Local energies of the spin-1 XYZ chain with a field along z

Each site n ∈ ℤ has a spin Sₙ of length 1 (ħ = 1), and

H = Σₙ [SˣₙSˣₙ₊₁ + 0.5 SʸₙSʸₙ₊₁ + 0.4 SᶻₙSᶻₙ₊₁ − 2 Sᶻₙ].

Bound the ground-state energy per site, e, by Barta's inequality with Jastrow functions.

Bounds are rounded outwards (lower ones down, upper ones and ⟨H⟩ up), but a fraction's decimal after ≈ is rounded to the nearest. Gaps come from the printed bounds.

Turning S₁, S₃, … by π about z leaves no positive off-diagonal element. The ground state is then nonnegative, so for any ψ > 0, e is an average of the local energy Hψ/ψ per site over configurations, and at least its minimum. For spins of length s and z component m, put ψ = φ Π √binomial(2s, s + m). A step from m to m ± 1 then contributes s ∓ m in place of a square root. In patterns, +, 0 and − are m = 1, 0 and −1.

For φ = 1 the local energy is −2.1 on the repeated pattern +, −1 on 0, 1.9 on −, −2 on +0, −61/30 on ++0 and −2.05 on +++0, and a search of all patterns finds nothing lower than −2.1.

For φ = Πₙ u^(Sᶻₙ) v^((Sᶻₙ)²), lowering Sᶻₙ and lowering Sᶻₙ₊₁ multiplies φ by u⁻² v^(−2Sᶻₙ − 2Sᶻₙ₊₁ + 2); lowering Sᶻₙ and raising Sᶻₙ₊₁, by v^(−2Sᶻₙ + 2Sᶻₙ₊₁ + 2) (with the values before the move).

pattern | local energy | at u = 21/8, v = 25/24
+ | −1.6 − 0.5u⁻²v⁻² | −1.6669
0 | −0.125(u⁻²v² + u²v²) − 0.75v² | −1.7681
− | 2.4 − 0.5u²v⁻² | −0.7752
+0 | −1.75 − 0.25u⁻² | −1.7863
+− | −0.4 − 1.5v⁻² | −1.7824
+0+− | −1.075 − 0.125u⁻² − 0.75v⁻² | −1.7843

Each piece of the local energy depends on at most two consecutive spins, so a configuration is a path through overlapping words, and the lowest is a cycle. The table shows a few, including the lowest from a search of them all, the pattern +0, so e ≥ −3151/1764 ≈ −1.7863.

A matrix-product state of bond dimension 16 gives e ≤ −1.7184. Each row below optimizes one factor for every product of z components of its type. The factors printed above were simplified, so a row of the same type can do better. A gap is the distance to −1.7184 as a fraction of |e| ≈ 1.7184.

products | factors | e ≥ | gap | some lowest patterns | ⟨H⟩ in ψ | time
one site | 2 | −1.786 | 3.9% | 0, +0, +− | −1.7105 | 0.03 s
pairs, distance ≤ 1 | 3 | −1.748 | 1.7% | 0, −, +0 | −1.7147 | 0.01 s
pairs, distance ≤ 2 | 4 | −1.748 | 1.7% | 0, −, +0 | −1.7142 | 0.02 s
pairs, distance ≤ 3 | 5 | −1.741 | 1.3% | +0, ++0, +++0 | −1.7165 | 0.09 s
pairs, distance ≤ 4 | 6 | −1.740 | 1.3% | +0, ++0, +++0 | not computed | 0.7 s
degree ≤ 4, distance ≤ 2 | 14 | −1.731 | 0.73% | −, ++0, +00 | −1.7170 | 0.1 s
degree ≤ 4, distance ≤ 3 | 27 | −1.7243 | 0.34% | −, +−, +++0 | −1.71804 | 0.6 s

So local energies and that state give −1.7243 ≤ e ≤ −1.7184. The lower bound comes from the optimized factors of the row “degree ≤ 4, distance ≤ 3”, by a separate certificate that is not printed. For comparison, locally translation-invariant density matrices on four spins give e ≥ −1.729 (0.06 s), a gap of 0.0106, which is 1.8 times wider than the 0.0059 of local energies.